Squares of differential operators for a position-dependent mass

(a) On the line, with p = −i d/dx, let H = (1/2)px²p + p² + (1/2)x⁴ + 6x². Enclose E₀, the infimum of ⟨H⟩.
(b) As in (a), with H = (1/2)px²p + p² + 4x⁴ + 6x².

Bounds are rounded outwards (lower ones down, upper ones up). Gaps and percentages come from the rounded numbers as printed.

(a) H is real, so take ψ real. Products are reduced by parts: ∫fψψ′ = −½∫f′ψ².

The squares
  (1/2)‖x²ψ‖² = ⟨(1/2)x⁴⟩
  (1/2)‖xψ′‖² = ⟨(1/2)px²p⟩
  ‖ψ′ + (12/5)xψ‖² = ⟨p² + (144/25)x² − 12/5⟩
  (6/25)‖xψ‖² = ⟨(6/25)x²⟩
add up to ⟨H − 12/5⟩, so E₀ ≥ 12/5 = 2.4.

Mixing xψ′ into the squares does better:
  (1/2)‖x²ψ + xψ′ + (1/3)ψ‖² = ⟨(1/2)px²p + (1/2)x⁴ − (7/6)x² − 1/9⟩
  ‖ψ′ + (8/3)xψ‖² = ⟨p² + (64/9)x² − 8/3⟩
  (1/18)‖xψ‖² = ⟨(1/18)x²⟩
These add up to ⟨H − 25/9⟩, so E₀ ≥ 25/9 > 2.777.

The state e^(−5x²/4) has ⟨px²p⟩ = 3/4, ⟨p²⟩ = 5/4, ⟨x⁴⟩ = 3/25 and ⟨x²⟩ = 1/5, so E₀ ≤ 3/8 + 5/4 + 3/50 + 6/5 = 577/200 = 2.885.

So 2.777 ≤ E₀ ≤ 2.885, a gap of 4.1% of the height above the least value of H's Weyl symbol (2.62). Numerically (uncertified) E₀ ≈ 2.8739. On the same scale the lower bounds 2.400 and 2.777 miss it by 18% and 3.7%, and the upper by 0.42%.

(b) The squares
  4‖x²ψ − (1/6)ψ‖² = ⟨4x⁴ − (4/3)x² + 1/9⟩
  (1/2)‖xψ′‖² = ⟨(1/2)px²p⟩
  ‖ψ′ + (8/3)xψ‖² = ⟨p² + (64/9)x² − 8/3⟩
  (2/9)‖xψ‖² = ⟨(2/9)x²⟩
add up to ⟨H − 23/9⟩, so E₀ ≥ 23/9 > 2.5555.

Mixing xψ′ into the squares does better:
  4‖x²ψ + (11/32)xψ′ + (3/128)ψ‖² = ⟨(121/256)px²p + 4x⁴ − (63/16)x² − 123/4096⟩
  (7/256)‖xψ′ − (1/28)ψ‖² = ⟨(7/256)px²p + 29/28672⟩
  ‖ψ′ + (25/8)xψ‖² = ⟨p² + (625/64)x² − 25/8⟩
  (11/64)‖xψ‖² = ⟨(11/64)x²⟩
These add up to ⟨H − 1413/448⟩, so E₀ ≥ 1413/448 > 3.1540.

The state e^(−3x²/2) has ⟨px²p⟩ = 3/4, ⟨p²⟩ = 3/2, ⟨x⁴⟩ = 1/12 and ⟨x²⟩ = 1/6, so E₀ ≤ 3/8 + 3/2 + 1/3 + 1 = 77/24 < 3.2084.

So 3.1540 ≤ E₀ ≤ 3.2084, a gap of 1.8% of the height above the least value of H's Weyl symbol (2.95). Numerically (uncertified) E₀ ≈ 3.20432. On the same scale the lower bounds 2.5555 and 3.1540 miss it by 22% and 1.7%, and the upper by 0.14%.